Enclosing the natural occupation numbers of XeF⁺

XeF⁺ has a bond of 1.88 Å, with z pointing from Xe to F. Ĥ is the Coulomb Hamiltonian of 10 electrons (24 more are frozen) in 8 orbitals: 3π⁴ 7σ² 4π⁴ of Hartree–Fock (RHF) in def2-TZVP (whose core potential replaces a further 28 electrons, not counted in the labels), and the span of their 3 most occupied MP2 natural virtuals. Its rounded integrals define a finite-basis problem, not the continuum one. Energies are in mEh, with totals counted from E(RHF) = −427.278 Eh. The Fock levels are 3π −979, 7σ −945, 4π −774, 8σ −131 and 5π 731. Percentages are uncertified weights of vectors in excitations i → a of the RHF determinant (only the largest are listed).

ψ is the lowest of 326 ¹A₁ states (in C₂v), and n₁ ≥ … ≥ n₈ are the eigenvalues of its spin-summed one-electron density matrix. Given sharp floors L under its energy and β under the next level, bound them from the energies E and occupations of trial states φ: Ritz vectors in the Hartree–Fock determinant's Krylov spaces. Bounds are rounded outwards. Widths are taken from the printed bounds; other table entries, intermediate steps and diagnostics use unrounded values.

As an exception, sums of occupations come from their rounded bounds. The margin (±) from Weyl's inequality is rounded up.

The second ¹A₁ level (59% 3π 4π → 8σ²), rounded down, is β = 435. A verified Cholesky factorization of Ĥ − β plus a rank-one term proves that only ψ lies below it (this step needs the whole matrix, and is not timed below). A converged Temple bound gives L ≈ −96.8764. By Eckart, the angle between φ and ψ has sin²θ ≤ (E − L)/(β − L). Half of any orbital's occupation is a probability, sin²α, and no measurement separates two states by more than their angle, so α moves by at most θ. By min–max this holds for each n_k.

Krylov 4 lies 1.5664 above L, so θ ≤ arcsin √(1.5664/531.876) ≈ 0.05430. Its n₆ = 0.0455 has α = 0.1514, so ψ's lies between 2 sin²(0.1514 − θ) and 2 sin²(0.1514 + θ), in [0.018, 0.084]. Its n₅ = 1.9560 has α = 1.4219, so ψ's lies between 2 sin²(1.4219 − θ) and 2 sin²(1.4219 + θ), in [1.918, 1.983]. Weyl's inequality with the trace distance gives only n₆ = 0.0455 ± 0.109, which does not even prove it positive. The last column divides by the uncertified true n₆ = 0.0565.
φ | dimension | ms to find φ | E − L | θ ≤ | true θ (uncertified) | n₅ of φ | of ψ | n₆ of φ | of ψ | width/n₆
RHF | 1 | <0.1 | 96.9 | 0.441 | 0.21 | 2 | [1.635, 2] | 0 | [0, 0.365] | 6.5
Krylov 2 | 2 | 0.5 | 13.0 | 0.158 | 0.092 | 1.9798 | [1.869, 2] | 0.0204 | [0, 0.131] | 2.3
Krylov 4 | 4 | 0.9 | 1.57 | 0.0543 | 0.033 | 1.9560 | [1.918, 1.983] | 0.0455 | [0.018, 0.084] | 1.2
Krylov 6 | 6 | 1 | 0.0911 | 0.0131 | 0.0078 | 1.9471 | [1.938, 1.956] | 0.0554 | [0.047, 0.065] | 0.32
Krylov 8 | 8 | 1 | 0.00682 | 0.00359 | 0.0031 | 1.9465 | [1.9441, 1.9488] | 0.0562 | [0.0538, 0.0587] | 0.087
Krylov 12 | 12 | 2 | 0.000146 | 0.000524 | 0.00035 | 1.9463 | [1.94595, 1.94664] | 0.0565 | [0.05613, 0.05683] | 0.012

With Krylov 12's θ ≤ 0.000524:
occupation | φ's natural orbital | in φ | α | in ψ
n₁, n₂ | 78% 4π | 1.99865 | 1.54478 | [1.99859, 1.99871]
n₃, n₄ | 78% 3π | 1.98331 | 1.47933 | [1.98312, 1.98351]
n₅ | 100% 7σ | 1.94630 | 1.40619 | [1.94595, 1.94664]
n₆ | 100% 8σ | 0.05648 | 0.16885 | [0.05613, 0.05683]
n₇, n₈ | 100% 5π | 0.01665 | 0.09138 | [0.01646, 0.01685]

The weak occupations, from n₆ on, add up to [0.0890, 0.0906], while 10 less the others gives [0.0889, 0.0907]. Between 0.02 and 1.98, a common rule for choosing active orbitals, lie n₅ to n₆, and provably no others. Lowering L by 0.1 would widen n₆ to [0.047, 0.066], by 1 to [0.031, 0.089] and by 10 to [0.002, 0.181].

Varying Xe–F, with new orbitals, Krylov 12 gives:
Xe–F | E − L | β − L | θ ≤ | n₅ of φ | of ψ | n₆ of φ | of ψ
1.88 Å | 0.000146 | 532 | 0.000524 | 1.9463 (7σ) | [1.94595, 1.94664] | 0.0565 (8σ) | [0.05613, 0.05683]
2.20 Å | 0.00280 | 248 | 0.00337 | 1.8556 (7σ) | [1.8521, 1.8591] | 0.1486 (8σ) | [0.1450, 0.1522]
2.50 Å | 0.0180 | 116 | 0.0125 | 1.6920 (7σ) | [1.673, 1.710] | 0.3123 (8σ) | [0.294, 0.331]
3.00 Å | 0.0535 | 41 | 0.0362 | 1.3769 (7σ) | [1.308, 1.443] | 0.6250 (8σ) | [0.559, 0.693]

So n₆ rises at each step from 1.88 Å to 3.00 Å.